Lower bounds from spin-reflection positivity for a 12-site piece of the triangular lattice in the attractive Hubbard model

The sites, with one orbital each, lie on a triangular grid:

 1   2   3       4   5
   6   7   8   9      10
                11  12

The 16 nearest-neighbour bonds are 1–2–3, 4–5, 6–7–8–9, 11–12, 1–6, 2–6, 2–7, 3–7, 3–8, 4–9, 5–10, 9–11 and 10–12. The Hamiltonian is H = −t Σ hᵢⱼ + Σ εᵢnᵢ + U Σ nᵢ↑nᵢ↓, where hᵢⱼ = Σσ (c†ᵢσ cⱼσ + h.c.) hops along a bond. Here t = 1 and U = −6, so energies are in units of t. The site energy εᵢ is −2 on site 7, and 0 elsewhere.

E(N) is the lowest energy of this finite lattice model with N electrons. We certify E(10) and its even neighbours.

Bounds are rounded outwards (lower ones down, upper ones up), unless marked ≈. Differences and percentages come from the printed numbers, and errors marked < are rounded up.

Every multiplet of 10 electrons has a state with five of each spin. Its amplitudes form a 792×792 matrix W, indexed by the up and down occupations a and b. H acts as L(W) = TW + WT + D∘W, where T is the one-body operator for five spinless fermions, ∘ multiplies entries and D(a, b) = −6a·b. So D is minus a Gram matrix.

Replacing a Hermitian W by |W| can't raise that term and changes no other, so some lowest state has W₀ ⪰ 0 (Lieb). If W ≻ 0 and L(W) ⪰ eW, then E(10) tr(W₀W) = tr(W₀L(W)) ≥ e tr(W₀W). This matrix form of Barta's bound needs only 792×792 factorizations for 627,264 amplitudes. The one-electron levels are −3.941, −2.100, −1.495, −1.025, −1, −0.146, 0.394, 1, 1.168, 1.269, 1.701 and 2.174. W = 1 has L(W) = 2T − 30, so the lowest five give e ≈ 2×(−9.561) − 30 = −49.122. The best determinant found gives −38.18120 and a converged Lanczos vector −39.34111. Errors below are measured from the latter, as shares of the correlation energy between the two, 1.15991.

The matrix exp(−βT) is a number-projected BCS state, and multiplying its entries by exp(−gD), a Gutzwiller factor, keeps it positive. With tr W² = 1 and δ = 10⁻⁷ added to the diagonal, the largest e and the Rayleigh quotient bracket E(10) (a dash is below −100):

β | g = 0 | g = 0.05 | g = 0.1 | g = 0.2 | g = 0.3
0.15 | [−43.5, −36.0] | [−44.6, −35.3] | [−45.6, −34.6] | [−47.0, −33.6] | [−48.0, −33.0]
0.3 | [−42.7, −37.7] | [−41.7, −37.4] | [−43.0, −36.7] | [−45.3, −35.3] | [−46.9, −34.2]
0.4 | [−59, −37.8] | [−40.8, −38.0] | [−41.8, −37.5] | [−44.3, −36.1] | [−46.2, −34.8]
0.7 | [–, −36.4] | [−57, −38.1] | [−41.0, −38.59] | [−42.4, −37.6] | [−44.8, −36.1]
1.5 | [–, −33.6] | [−88, −36.4] | [−53, −38.1] | [−44.5, −38.57] | [−44.3, −37.1]
3 | [–, −32.7] | [–, −35.7] | [−69, −37.6] | [−55, −38.50] | [−51, −37.3]

The best lower bound here, at β = 0.4 and g = 0.05, errs by 126%, and the best upper bound, at β = 0.7 and g = 0.1, by 65%. Lanczos vectors grown from W = 1 needn't be positive, so δ is tuned for their lower bounds.

steps | least eigenvalue of W | δ | E(10) ≥ | error | E(10) ≤ | error
4 | −0.02 | 0.03 | −41.79 | 211% | −38.096 | 107%
8 | −0.007 | 0.1 | −43.44 | 353% | −38.987 | 31%
12 | −0.02 | 0.1 | −44.10 | 410% | −39.231 | 9.5%
16 | −0.009 | 0.1 | −45.49 | 530% | −39.299 | 3.6%
24 | −0.001 | 0.01 | −44.03 | 404% | −39.3383 | 0.24%
32 | −3×10⁻⁴ | 0.003 | −43.28 | 340% | −39.34100 | 0.0095%
48 | −10⁻⁵ | 10⁻⁴ | −41.57 | 192% | −39.34111 | <0.0009%

After 125 Lanczos steps, W's eigenvalues begin 0.642, 0.309, 0.254, 0.220 and 0.208, and seven of the 792 are below 10⁻⁷. With δ = 10⁻¹⁰ it proves −39.34114 ≤ E(10) ≤ −39.34111, in 7.0 s. Other sectors go the same way.

N | size of W | free electrons | E(N) ≥ | E(N) ≤ | E(N) − E(N − 2)
4 | 66 | −12.082 | −18.6428 | −18.6427 | –
6 | 220 | −15.072 | −25.7601 | −25.7600 | [−7.1174, −7.1172]
8 | 495 | −17.122 | −32.7723 | −32.7722 | [−7.0123, −7.0121]
10 | 792 | −19.122 | −39.3412 | −39.3411 | [−6.5690, −6.5688]
12 | 924 | −19.414 | −45.4931 | −45.4930 | [−6.1520, −6.1518]
14 | 792 | −18.626 | −51.1464 | −51.1463 | [−5.6534, −5.6532]

So at N = 10 the next pair costs 0.4168 to 0.4172 more than the last, against 1.708 for free electrons.